Ground state of a quantum graph with two independent loops and ten Dirichlet ends

The wires are AB, AC, BD, CE, DF, EG, EM, FI, GH, HJ, HK, IL, KM, LN, MN, AO, BO, CO, DO, FO, GO, IO, KO, LO, NO of length 1. On each, the Hamiltonian is −d²/dx². At an end marked O, ψ = 0. At the vertices A to N, ψ is continuous and its outgoing slopes add up to zero. Bound the lowest level λ₁.

Bounds are rounded outwards (lower ones down, upper ones up), and the tabulated energies are rounded up. Gaps come from the printed bounds.

The total length is 25, and cutting HJ would isolate a part from O, so rearrangement onto an interval with one free end gives λ₁ ≥ π²/2500 ≥ 0.00394.

The torsion function w solves −w″ = 1. Its vertex values, named after the vertices, obey Σ(own − neighbour's)/ℓ = Σℓ/2, summed over a vertex's wires, of lengths ℓ:

6A − 2B − 2C = 3
−2A + 6B − 2D = 3
−2A + 6C − 2E = 3
−2B + 6D − 2F = 3
−2C + 6E − 2G − 2M = 3
−2D + 6F − 2I = 3
−2E + 6G − 2H = 3
−2G + 6H − 2J − 2K = 3
−2F + 6I − 2L = 3
−2H + 2J = 1
−2H + 6K − 2M = 3
−2I + 6L − 2N = 3
−2E − 2K + 6M − 2N = 3
−2L − 2M + 6N = 3

So (A, B, C, D, E, F, G, H, I, J, K, L, M, N) = (67, 61, 83, 59, 125, 59, 110, 148, 61, 167, 110, 67, 125, 83)/38.

wire | ℓ | w, with x from the first end | maximum | ∫w | ∫w²
AB | 1 | 67/38 + 13x/38 − x²/2 | 1.822 at x = 13/38 | 1.768 | 3.13
AC | 1 | 67/38 + 35x/38 − x²/2 | 2.187 at x = 35/38 | 2.057 | 4.25
BD | 1 | 61/38 + 17x/38 − x²/2 | 1.705 at x = 17/38 | 1.662 | 2.76
CE | 1 | 83/38 + 61x/38 − x²/2 | 125/38 at E | 2.820 | 8.06
DF | 1 | 59/38 + x/2 − x²/2 | 1.678 at x = 1/2 | 1.636 | 2.68
EG | 1 | 125/38 + 2x/19 − x²/2 | 3.295 at x = 2/19 | 3.175 | 10.10
EM | 1 | 125/38 + x/2 − x²/2 | 3.414 at x = 1/2 | 3.373 | 11.38
FI | 1 | 59/38 + 21x/38 − x²/2 | 1.705 at x = 21/38 | 1.662 | 2.76
GH | 1 | 55/19 + 3x/2 − x²/2 | 74/19 at H | 3.478 | 12.18
HJ | 1 | 74/19 + x − x²/2 | 167/38 at J | 4.228 | 17.90
HK | 1 | 74/19 − x/2 − x²/2 | 74/19 at H | 3.478 | 12.18
IL | 1 | 61/38 + 25x/38 − x²/2 | 1.822 at x = 25/38 | 1.768 | 3.13
KM | 1 | 55/19 + 17x/19 − x²/2 | 3.295 at x = 17/19 | 3.175 | 10.10
LN | 1 | 67/38 + 35x/38 − x²/2 | 2.187 at x = 35/38 | 2.057 | 4.25
MN | 1 | 125/38 − 23x/38 − x²/2 | 125/38 at M | 2.820 | 8.06
AO | 1 | 67/38 − 24x/19 − x²/2 | 67/38 at A | 0.965 | 1.19
BO | 1 | 61/38 − 21x/19 − x²/2 | 61/38 at B | 0.886 | 1.00
CO | 1 | 83/38 − 32x/19 − x²/2 | 83/38 at C | 1.175 | 1.78
DO | 1 | 59/38 − 20x/19 − x²/2 | 59/38 at D | 0.860 | 0.94
FO | 1 | 59/38 − 20x/19 − x²/2 | 59/38 at F | 0.860 | 0.94
GO | 1 | 55/19 − 91x/38 − x²/2 | 55/19 at G | 1.531 | 3.04
IO | 1 | 61/38 − 21x/19 − x²/2 | 61/38 at I | 0.886 | 1.00
KO | 1 | 55/19 − 91x/38 − x²/2 | 55/19 at K | 1.531 | 3.04
LO | 1 | 67/38 − 24x/19 − x²/2 | 67/38 at L | 0.965 | 1.19
NO | 1 | 83/38 − 32x/19 − x²/2 | 83/38 at N | 1.175 | 1.78

For a positive function, the least value of −w″/w is a lower bound (Barta), so λ₁ ≥ 1/max w ≥ 0.2275. As a trial state, w gives λ₁ ≤ ∫w/∫w² ≈ 49.991/128.82, at most 0.3881.

Grounding one more vertex (ψ = 0 there) gives a lowest level of at most λ₂. The new torsion function peaks at 4.266 for A, 4.348 for B, 3.997 for C, 4.372 for D, 3.168 for E, 4.372 for F, 2.474 for G, 2.4036 for H, 4.348 for I, 2.886 for J, 2.474 for K, 4.266 for L, 3.168 for M and 3.997 for N. With H grounded it has A = 423/262, B = 405/262, C = 471/262, D = 399/262, E = 597/262, F = 399/262, G = 165/131, I = 405/262, J = 1/2, K = 165/131, L = 423/262, M = 597/262, N = 471/262 and peaks on EM, so Barta gives λ₂ ≥ 0.416.

The energy of w is 49.991/128.82 ≈ 0.38807, and its variance is 25/128.82 − 0.38807² ≈ 0.0435. Temple's bound is 0.38807 − 0.0435/(0.416 − 0.38807), which leaves nothing. Each further step solves −v″ = w and replaces w by v. The table gives its energy and variance, and Temple's bound both with λ₂ ≥ 0.416 and with λ₂ ≥ 0.743, which an exact count of levels proves.

step | upper | variance | lower, with 0.416 | with 0.743 | smaller gap/upper | time so far
1 | 0.3881 | 0.0435 | no bound | 0.2655 | 32% | <1 ms
2 | 0.3468 | 0.00449 | 0.2819 | 0.3354 | 3.3% | 3 ms
3 | 0.33807 | 0.00092 | 0.3262 | 0.3357 | 0.70% | 6 ms
4 | 0.33629 | 0.000186 | 0.33395 | 0.33583 | 0.14% | 9 ms

With the bound on λ₂ at 2.21 times the last energy, this converges slowly. On a wire of length ℓ, a solution of energy k² is fixed by its end values, which allows an exact count. The number of levels below k² is Σ⌊kℓ/π⌋ plus the number of negative Gaussian pivots of the vertex matrix with diagonal Σ cot kℓ and off-diagonals −1/sin kℓ.

Here every kℓ is below π, so only the pivots count.

k | pivots, A to N | count
0.5795 | 4.58, 3.86, 3.72, 3.69, 3.68, 3.68, 3.68, 3.68, 3.68, 0.621, 2.35, 3.68, 0.917, 0.0013 | 0
0.5796 | 4.58, 3.86, 3.72, 3.69, 3.68, 3.68, 3.68, 3.68, 3.68, 0.621, 2.35, 3.68, 0.915, −0.0086 | 1

The count alone gives 0.33582 ≤ λ₁ ≤ 0.33594. The iteration's best lower bound is sharper, so in all 0.33583 ≤ λ₁ ≤ 0.33594.